OHe⁹⁺ at a bond length of 0.6: a moment bootstrap for the energy, and which identities to add

An electron moves around two fixed nuclei on the z axis: A, of charge 8, at z = −0.3, and B, of charge 2, at z = 0.3. Its distances are a from A and b from B. E is the ground-state energy. In atomic units, without the constant Coulomb energy between A and B,
  H = −∇²/2 + V, with V = −8/a − 2/b.
A large variational calculation gives E ≈ −35.3530 (computed), and the continuum starts at 0. The task is to prove a lower bound without a basis set.

The configurations are |a − b| ≤ 0.6 ≤ a + b. Let c = (a² + b² − 0.36)/(2ab), the cosine of the angle between the directions to A and B. The lowest state is unique and has no nodes, so it is a function of a and b. With Δ = ∇²,
  |∇a|² = 1, |∇b|² = 1, ∇a·∇b = c, Δa = 2/a, Δb = 2/b.

Let ψ be the lowest state, ⟨X⟩ the mean of X with weight |ψ|², and g = ∇ ln ψ. For any function f, ⟨f(H − E)⟩ = 0, which after integrating by parts reads
  ⟨f|g|²/2 + f(V − E) − Δf/4⟩ = 0.
For any vector field Y, integrating by parts gives
  ⟨Y·g + div Y/2⟩ = 0,
where div(h∇v) = ∇h·∇v + hΔv. Here Y and ∇f must stay bounded near the charges, have no jumps, and grow at most like a power, so that no boundary term is left. The bootstrap keeps a few of these identities, forgets that they come from a wave function, and allows any probability distribution of the configuration and of g that satisfies them. The bound is the lowest energy of any allowed distribution. An identity that this distribution already satisfies can't improve it alone. One that it violates may not either, if other distributions tie with it. To prove a bound, add the identities with multipliers, so that f and Y become sums. Completing the square in g gives
  ⟨f(V − E) − Δf/4 + div Y/2 − |Y|²/(2f)⟩ ≤ 0, provided that f ≥ 0.
So if the function in these brackets is nowhere negative with E₀ in place of E, then (E − E₀)⟨f⟩ ≥ 0, and E ≥ E₀. “Proved” means that this was verified rigorously for all configurations by Bernstein subdivision. Proved bounds are rounded down, and the gaps and their percentages come from the bounds and E as printed. Limits are for ε → 0⁺, and a vanishing probability can still add to a mean that is large there. The distributions are rounded, so they meet even the kept identities only to within about 3% of their terms.

Each round scans a list of 29 simple identities for single additions, taking each f with its matching Y. It also looks for groups, by adding all the identities up to some degree and, if they gain, dropping the least useful in turn. It sets aside additions that gain too little, are numerically doubtful, or would bring more than 6 new identities or 17 in all. Of the rest it keeps the one with the largest estimate of ln(old gap/new gap)/(n + 1), even if another has a better bound. Here n is the number of identities added, and the gap is to the computed E. Any other additions shown are picked afterwards, and only if their bounds are worse and don't nearly tie. The tests on the distributions also come afterwards, and play no part in the choice.

Start with (1), (2) and (3):
  (1) f = 1: ⟨|g|²⟩/2 − 8⟨1/a⟩ − 2⟨1/b⟩ − E = 0.
  (2) Y = ∇a: ⟨∇a·g⟩ + ⟨1/a⟩ = 0.
  (3) Y = ∇b: ⟨∇b·g⟩ + ⟨1/b⟩ = 0.
With f = 1 and Y = 8∇a + 2∇b, E ≥ −50 is proved, which leaves a gap of 15 to the computed E.
The allowed distribution with the lowest energy is about this one (computed), which no wave function has:
  probability 1 at a = 0.2, b = 0.8 (on the axis, on the side of A), with g = −8∇a − 2∇b
  probability 8.8ε at a = 0.6 + ε, b = ε (at B), with g = −8∇a − 2∇b
  probability 5ε at a = ε, b = 0.6 + ε (at A), with g = −8∇a − 2∇b

Round 1. Some of the candidate identities, tested on this distribution with E = −50:
  (4) f = a: ⟨a|g|²⟩/2 − ⟨1/a⟩/2 − 8 − 2⟨a/b⟩ − E⟨a⟩ = 0.
    Here the left side is 10.0 − 5.0 − 8.0 − 11.1 + 10.0 ≈ −4.1.
  (5) Y = a∇a: ⟨a∇a·g⟩ + 3/2 = 0.
    Here the left side is −2.00 + 1.50 ≈ −0.50.
  (6) Y = a∇b: ⟨a∇b·g⟩ + ⟨a/b⟩ + ⟨c⟩/2 = 0.
    Here the left side is −2.00 + 5.53 + 0.50 ≈ 4.03.
  (7) f = ab: ⟨ab|g|²⟩/2 − ⟨a/b⟩/2 − ⟨b/a⟩/2 − 2⟨a⟩ − 8⟨b⟩ − ⟨c⟩/2 − E⟨ab⟩ = 0.
    Here the left side is 8.00 − 2.77 − 3.50 − 0.40 − 6.40 − 0.50 + 8.00 ≈ 2.43.
  (8) Y = ab∇a: ⟨ab∇a·g⟩ + 3⟨b⟩/2 + ⟨ac⟩/2 = 0.
    Here the left side is −1.60 + 1.20 + 0.10 ≈ −0.30.
  (9) Y = ab∇b: ⟨ab∇b·g⟩ + 3⟨a⟩/2 + ⟨bc⟩/2 = 0.
    Here the left side is −1.60 + 0.30 + 0.40 ≈ −0.90.
  (10) f = a²: ⟨a²|g|²⟩/2 − 3/2 − 2⟨a²/b⟩ − 8⟨a⟩ − E⟨a²⟩ = 0.
    Here the left side is 2.00 − 1.50 − 6.44 − 1.60 + 2.00 ≈ −5.54.
  (11) Y = a²∇a: ⟨a²∇a·g⟩ + 2⟨a⟩ = 0.
    Here the left side is −0.400 + 0.400 ≈ 0.000.
  (12) Y = a²∇b: ⟨a²∇b·g⟩ + ⟨a²/b⟩ + ⟨ac⟩ = 0.
    Here the left side is −0.40 + 3.22 + 0.20 ≈ 3.02.
Adding identities to those kept so far would give (computed):
  (4), (5) and (6): E ≥ −37.4
  (7), (8) and (9): no gain (meaning under about 1% of what is left to gain)
  (10), (11) and (12): E ≥ −36.0
Keep (10), (11) and (12). Leaving one of them out would give, for example (computed):
  (10) and (11) alone: no gain
  (10) and (12) alone: E ≥ −36.4
With f = 1 + 0.061a² and Y = (8.01 − 5.3a²)∇a + (0.086 + 5.44a²)∇b, E ≥ −35.97 is proved, which leaves a gap of 0.62.
The allowed distribution with the lowest energy is about this one (computed), which no wave function has:
  probability 0.617 at a = 0.124, b = 0.724 (on the axis, on the side of A), with g = −7.92∇a − 0.17∇b
  probability 0.38 at a = 0.1275, b = 0.4725 (between A and B, on the side of A), with g = −7.92∇a − 0.17∇b
  probability 0.003 at a = 3, b = 3 (in the midplane), with g = 25.6∇a − 31.7∇b
  probability 0.36ε at a = 0.6 + ε, b = ε (at B), with g = −5.97∇a − 2∇b

Round 2. Some of the candidate identities, tested on this distribution with E = −35.97:
  (13) f = b: ⟨b|g|²⟩/2 − ⟨1/b⟩/2 − 2 − 8⟨b/a⟩ − E⟨b⟩ = 0.
    Here the left side is 20.3 − 1.0 − 2.0 − 40.1 + 22.9 ≈ 0.1.
  (14) Y = b∇a: ⟨b∇a·g⟩ + ⟨b/a⟩ + ⟨c⟩/2 = 0.
    Here the left side is −5.05 + 5.01 + 0.12 ≈ 0.08.
  (15) Y = b∇b: ⟨b∇b·g⟩ + 3/2 = 0.
    Here the left side is −2.28 + 1.50 ≈ −0.78.
  (5) as above.
    Here the left side is −1.04 + 1.50 ≈ 0.46.
  (6) as above.
    Here the left side is −0.303 + 0.427 + 0.120 ≈ 0.244.
  (4) as above.
    Here the left side is 4.27 − 3.98 − 8.00 − 0.85 + 4.82 ≈ −3.74.
Adding identities to those kept so far would give (computed):
  (13) and (14): E ≥ −35.63
  (15): E ≥ −35.91
  (5): E ≥ −35.92
  (6): E ≥ −35.94
  (4), (5) and (6): E ≥ −35.84
Keep (13) and (14). Leaving one of them out would give, for example (computed):
  (13) alone: no gain
  (14) alone: no gain
With f = 1 + 3.08b + 0.0006a² and Y = (7.185 + 26b − 4.6a²)∇a + (1.9 + 4.6a²)∇b, E ≥ −35.64 is proved, which leaves a gap of 0.29.

Round 3. Some of the candidate identities:
  (16) Y = b²∇b: ⟨b²∇b·g⟩ + 2⟨b⟩ = 0.
  (17) f = a²b: ⟨a²b|g|²⟩/2 − ⟨a²/b⟩/2 − 3⟨b⟩/2 − 2⟨a²⟩ − 8⟨ab⟩ − ⟨ac⟩ − E⟨a²b⟩ = 0.
  (18) Y = a²b∇a: ⟨a²b∇a·g⟩ + 2⟨ab⟩ + ⟨a²c⟩/2 = 0.
  (19) Y = a²b∇b: ⟨a²b∇b·g⟩ + 3⟨a²⟩/2 + ⟨abc⟩ = 0.
Adding identities to those kept so far would give (computed):
  (15): E ≥ −35.611
  (7), (8) and (9): E ≥ −35.591
  (16): E ≥ −35.612
  (4), (5) and (6): E ≥ −35.528
  (17), (18) and (19): E ≥ −35.482
Keep (17), (18) and (19). Leaving one of them out would give, for example (computed):
  (17) and (18) alone: E ≥ −35.587
  (17) and (19) alone: E ≥ −35.589
With f = 1 + 0.26b − 0.11a² + 0.5a²b and Y = (7.448 + 3b − 4.9a² + 10a²b)∇a + (0.295 + 5.2a² − 8a²b)∇b, E ≥ −35.486 is proved, which leaves a gap of 0.13.

Round 4. Some of the candidate identities:
  (20) Y = b²∇a: ⟨b²∇a·g⟩ + ⟨b²/a⟩ + ⟨bc⟩ = 0.
Adding identities to those kept so far would give (computed):
  (5): E ≥ −35.476
  (20): E ≥ −35.399
  (15): E ≥ −35.415
Keep (20). With f = 1 + 0.017b − 0.3467a² + 0.91a²b and Y = (7.998 − 0.7b − 7.22a² + 1.4b² + 14a²b)∇a + (0.1547 + 5.2a² − 8a²b)∇b, E ≥ −35.401 is proved, which leaves a gap of 0.048.
The allowed distribution with the lowest energy is about this one (computed), which no wave function has:
  probability 0.62 at a = 0.129, b = 0.628 (on the side of A), with g = −8.02∇a − 0.16∇b
  probability 0.16 at a = 0.24, b = 0.36 (between A and B, on the side of A), with g = −7.76∇a − 0.29∇b
  probability 0.1 at a = 0.246, b = 0.846 (on the axis, on the side of A), with g = −8.35∇a − 0.058∇b
  probability 0.098 at a = 0.44, b = 0.76 (on the side of A), with g = −8.28∇a + 0.015∇b
  probability 0.019 at a = 0.01, b = 0.59 (between A and B, on the side of A), with g = −7.99∇a − 0.15∇b
  probability 0.003 at a = 0.8, b = 0.2 (on the axis, on the side of B), with g = −5.66∇a − 2.74∇b

Round 5. Some of the candidate identities, tested on this distribution with E = −35.401:
  (7) as above.
    Here the left side is 3.90 − 0.17 − 2.45 − 0.38 − 4.94 − 0.09 + 4.19 ≈ 0.06.
  (8) as above.
    Here the left side is −0.960 + 0.927 + 0.020 ≈ −0.013.
  (9) as above.
    Here the left side is −0.376 + 0.283 + 0.092 ≈ −0.001.
  (4) as above.
    Here the left side is 6.11 − 4.00 − 8.00 − 0.66 + 6.68 ≈ 0.13.
  (6) as above.
    Here the left side is −0.372 + 0.332 + 0.090 ≈ 0.050.
  (15) as above.
    Here the left side is −1.62 + 1.50 ≈ −0.12.
Adding identities to those kept so far would give (computed):
  (7), (8) and (9): E ≥ −35.390
  (4) and (6): E ≥ −35.376
  (15): E ≥ −35.396
Keep (4) and (6). Leaving one of them out would give, for example (computed):
  (4) alone: E ≥ −35.397
  (6) alone: E ≥ −35.388
With f = 1 + 0.08a + 0.074b − 0.91799a² + 0.652a²b and Y = (8.2598 − 0.3b − 11a² + 0.88b² + 10a²b)∇a + (0.097 + 0.7a + 3.14a² − 4.8a²b)∇b, E ≥ −35.377 is proved, which leaves a gap of 0.024.
The allowed distribution with the lowest energy is about this one (computed), which no wave function has:
  probability 0.6253 at a = 0.137, b = 0.63 (on the side of A), with g = −7.95∇a − 0.19∇b
  probability 0.13 at a = 0.4, b = 0.71 (on the side of A), with g = −7.78∇a − 0.33∇b
  probability 0.12 at a = 0.235, b = 0.365 (between A and B, on the side of A), with g = −7.8∇a − 0.34∇b
  probability 0.073 at a = 0.235, b = 0.835 (on the axis, on the side of A), with g = −8∇a − 0.2∇b
  probability 0.044 at a = 0.02, b = 0.58 (between A and B, on the side of A), with g = −8.02∇a − 0.11∇b
  probability 0.007 at a = 0.71, b = 0.16 (on the side of B), with g = −5.31∇a − 2.72∇b
  probability 0.0007 at a = 1.46, b = 1.54 (on the side of A), with g = −13.6∇a + 5.62∇b

Round 6. Some of the candidate identities, tested on this distribution with E = −35.377:
  (8) as above.
    Here the left side is −0.944 + 0.928 + 0.024 ≈ 0.008.
  (21) f = b³: ⟨b³|g|²⟩/2 − 3⟨b⟩ − 8⟨b³/a⟩ − 2⟨b²⟩ − E⟨b³⟩ = 0.
    Here the left side is 8.5 − 1.9 − 15.2 − 0.8 + 9.3 ≈ −0.1.
  (22) Y = b³∇a: ⟨b³∇a·g⟩ + ⟨b³/a⟩ + 3⟨b²c⟩/2 = 0.
    Here the left side is −2.10 + 1.89 + 0.21 ≈ 0.00.
  (23) Y = b³∇b: ⟨b³∇b·g⟩ + 5⟨b²⟩/2 = 0.
    Here the left side is −0.895 + 0.993 ≈ 0.098.
  (5) as above.
    Here the left side is −1.50 + 1.50 ≈ 0.00.
  (15) as above.
    Here the left side is −1.49 + 1.50 ≈ 0.01.
Adding identities to those kept so far would give (computed):
  (8): E ≥ −35.3707
  (21), (22) and (23): E ≥ −35.3751
  (5): no gain
  (15): no gain
Keep (8). With f = 1 + 0.14a + 0.0007b − 1.177a² + 1.21a²b and Y = (8.4225 − b − 12.98a² + ab + 0.7b² + 14a²b)∇a + (0.0221 + a + 2.71a² − 3.9a²b)∇b, E ≥ −35.3712 is proved, which leaves a gap of 0.018.
One more round was tried, but did not end in a better proved bound.

With 15 identities, the gap is 0.12% of the first one, and 0.051% of the binding energy.